Weighted clusters for a compass–Γ-type model on the triangular kagome lattice, K = (1, 1), Γ = 0.2

Spins 1/2 with Pauli matrices σ = (X, Y, Z) sit on the infinite triangular kagome lattice (a kagome lattice with a small triangle set into each triangle). Its 2D cell has nine sites (A1 to A3, B1 to B6), and B3(0,1) is B3 shifted by (0,1) cells. Each cell's 18 bonds form two symmetry classes:
class 1, K₁ = 1: x-bonds A1–B1, A1–B3(0,1), A2–B4, A2–B5, A3–B2, A3–B6(1,0); y-bonds A1–B2, A1–B6(0,1), A2–B1, A2–B3, A3–B4(1,0), A3–B5 (making a connected net)
class 2, K₂ = 1: z-bonds B1–B2, B1–B5, B2–B5, B3–B4, B3–B6, B4–B6 (making triangles)
H = Σ K σᵞᵢσᵞⱼ + Γ Σ (σᵅᵢσᵝⱼ + σᵝᵢσᵅⱼ) counts each bond once, with Γ = 0.2. Here γ is the bond's own axis, and α and β are the other two. Bound the ground-state energy per site, e.

Bounds are rounded outwards (lower ones down, upper ones up). Unless stated otherwise, gaps and percentages come from the printed numbers.

Let k₁, k₂ be the means of ⟨σᵞσᵞ⟩ over each class and g₁, g₂ those of ⟨σᵅσᵝ + σᵝσᵅ⟩ over each class. Then e = (4/3)k₁ + (2/3)k₂ + (4/15)g₁ + (2/15)g₂. A symmetry that permutes the bonds' axes permutes X, Y and Z with them, by a rotation that includes time reversal if the permutation is odd. One bond is diagonal in Bell states, with levels −1, −1, 0.6, 1.4. Term by term, e ≥ −2 × 1 = −2.0000.

Any state bounds e from above. These repeat a unit along the given cell vectors, perhaps with commuting or disjoint gates on top, so that interval arithmetic can evaluate them on the infinite lattice.
optimized unit | repeated by | e ≤
nine unentangled spins | (1,0) (0,1) | −0.8 + 10⁻⁶
nine spins with 18 commuting gates exp(−iθSᶻSᶻ), one a bond, in local axes | (1,0) (0,1) | −0.9231
one 16-site and one 11-site cluster | (1,1) (1,−2) | −0.9172
one 16-site and one 11-site cluster joined by four 4-site and one 3-site gate | (1,1) (1,−2) | −0.9346

For Anderson's cluster bound, spread one cell's total couplings, 12 for k₁, 6 for k₂, 2.4 for g₁ and 1.2 for g₂, over the matching terms in a cluster, to make an operator W. Averaged over its symmetry copies, ⟨W⟩ = 9e in the ground state, so e ≥ λ/9 for its lowest eigenvalue λ. The weights can be tuned, and other terms added with weights that cancel over equivalent places, since neither changes that average. These are five of 38 clusters tried with tuned weights, each the best trade-off of bound and simplicity in its size range, except III, picked as a weaker contrast:
I, B1 with its four neighbours: B1, B2, B5, A1, A2
II, a class-1 bond with four of its five neighbours and one further site: A1, B1, B2, B5, A2, B6(0,1), A3
III, A1 with its four neighbours and two further sites: A1, B1, B2, B3(0,1), B6(0,1), B5, B4(0,1)
IV, B1 with its four neighbours and three further sites: B1, B2, B5, A3, A1, A2, B4(1,0), B6(1,0)
V, A1 with its four neighbours and six further sites: A1, B1, B2, B3(0,1), B6(0,1), B5, B4(0,1), A2, A3, A2(0,1), A3(−1,1)

The table has certified lower bounds on e, with the number of free weights in brackets. The gap is from a row's best bound to the best trial state's energy, relative to that energy's magnitude, 0.9346.
cluster | sites | bonds by class | equal weights | tuned weights | added pair terms | added four-site terms | gap | seconds
I | 5 | 4+3 | −1.0885 | −1.0560 (4) | −1.0162 (24) | −1.0052 (63) | 7.6% | 0.4
II | 7 | 7+3 | −1.0333 | −0.9931 (16) | −0.9898 (132) | not run | 5.9% | 4
III | 7 | 4+6 | −1.1636 | −1.1430 (2) | −1.0804 (10) | not run | 16% | 0.2
IV | 8 | 8+4 | −1.0481 | −0.9855 (10) | −0.9777 (71) | not run | 4.6% | 3
V | 11 | 12+6 | −0.9735 | −0.9675 (6) | −0.9635 (48) | not run | 3.1% | 15
On V, tuned weights close 15% of the gap from −0.9735 and added pair terms 10%. The 5 sites of I beat the 7 of III by 0.0752.

Number the sites of V from 1 to 11. Each row's terms share its weight evenly.
for | terms | equal weight | mean in a ground state of that W | tuned weight
k₁ | 1–2, 1–3, 1–4, 1–5 | 4 | −0.525 | 5.3
k₁ | 2–8, 3–9, 4–10, 5–11 | 4 | −0.614 | 3.7
k₁ | 6–8, 6–9, 7–10, 7–11 | 4 | −0.593 | 3
k₂ | 2–3, 4–5 | 2 | −0.231 | 2.1
k₂ | 2–6, 3–6, 4–7, 5–7 | 4 | −0.200 | 3.9
g₁ | 1–2, 1–3, 1–4, 1–5 | 0.8 | −0.092 | 0.9
g₁ | 2–8, 3–9, 4–10, 5–11 | 0.8 | −0.089 | 0.8
g₁ | 6–8, 6–9, 7–10, 7–11 | 0.8 | −0.067 | 0.7
g₂ | 2–3, 4–5 | 0.4 | −0.369 | 0.3
g₂ | 2–6, 3–6, 4–7, 5–7 | 0.8 | −0.279 | 0.9
Equal weights let k₁ be −0.614 on 2–8 but −0.525 on the equivalent 1–2. Tuning gives these two terms the weights 0.93 and 1.3, and both means become −0.573 in a mixture of the tuned W's lowest states. With these rounded weights, interval Cholesky factorization proves W ≥ −8.7077, so e ≥ −0.9676. The table's −0.9675 comes from a separate certificate, with the weights tuned to seven decimals.

That optimum still tells apart operators that the lattice makes equivalent. Added terms equalize the sets (a), (b) and (c) in turn, each the best of up to four tried, using five of the 42 further free weights.
set | added terms | mean just before its turn | weight
(a) | X₁Z₈, X₁Z₁₀, Y₁Z₉, Y₁Z₁₁ | 0.140 | 0.18
(a) | Z₁X₉, Z₁X₁₁, Z₁Y₈, Z₁Y₁₀ | 0.031 | −0.3
(a) | X₈Z₉, X₁₀Z₁₁, Z₈Y₉, Z₁₀Y₁₁ | 0.015 | 0.12
(b) | Z₁Z₂, Z₁Z₃, Z₁Z₄, Z₁Z₅ | −0.092 | 0.05
(b) | Z₂Z₈, Z₃Z₉, Z₄Z₁₀, Z₅Z₁₁ | −0.363 | 0
(b) | Z₆Z₈, Z₆Z₉, Z₇Z₁₀, Z₇Z₁₁ | −0.114 | −0.05
(c) | X₂Y₃, X₄Y₅ | −0.252 | −0.09
(c) | X₃Y₆, X₅Y₇, Y₂X₆, Y₄X₇ | −0.183 | 0.09
The ten earlier weights are now 5.81, 3.47, 2.72, 2.19, 3.81, 0.91, 0.81, 0.68, 0.44, 0.76. With this rounding, W ≥ −8.6933, so e ≥ −0.9660, a gain of 0.0016. With unrounded weights, the three steps bring 47%, 33% and 19% of the gain (99% in all, owing to rounding). The table's −0.9635 comes from a separate certificate, with all 48 free weights tuned to seven decimals.

The best lower bound is the table's entry for V with added pair terms, whose certificate isn't printed. So −0.9635 ≤ e ≤ −0.9346, which is 0.1346 to 0.1635 below the unentangled state's −0.8. Diagonalizing 9 sites with periods (1,0) (0,1) gives an uncertified −0.9516.
uncertified mean | optimum of cluster V | best trial state | difference × coefficient in e
k₁ | −0.5654 | −0.5435 | 0.0292
k₂ | −0.2189 | −0.1977 | 0.0141
g₁ | −0.1028 | −0.0158 | 0.0232
g₂ | −0.2716 | −0.5544 | −0.0377
The last column adds up to 0.0288, which differs from cluster V's gap of 0.0289 owing to rounding.

Retuning cluster IV, without added terms, at other values of Γ gives these bounds, beside its uncertified means:
Γ | e ≥ | k₁ | k₂ | g₁ | g₂
−0.4 | −1.1338 | −0.53 | −0.12 | 0.28 | 0.73
−0.2 | −0.9988 | −0.58 | −0.20 | 0.13 | 0.44
0 | −0.9450 | −0.59 | −0.24 | −0.003 | 0.02
0.4 | −1.0654 | −0.53 | −0.23 | −0.28 | −0.22
0.6 | −1.1946 | −0.43 | −0.26 | −0.49 | −0.13
1 | −1.5414 | −0.30 | −0.27 | −0.64 | −0.17
Used as a trial state at another Γ, the original ground state has energy e + ((4/3)g₁ + (2/3)g₂)(Γ − 0.2), which can't be below that row's bound. Since e ≤ −0.9346, Γ = 0.6 gives (4/3)g₁ + (2/3)g₂ ≥ (−1.1946 + 0.9346)/0.4 ≥ −0.650 and Γ = 0 gives (4/3)g₁ + (2/3)g₂ ≤ (−0.9450 + 0.9346)/(−0.2) ≤ 0.052.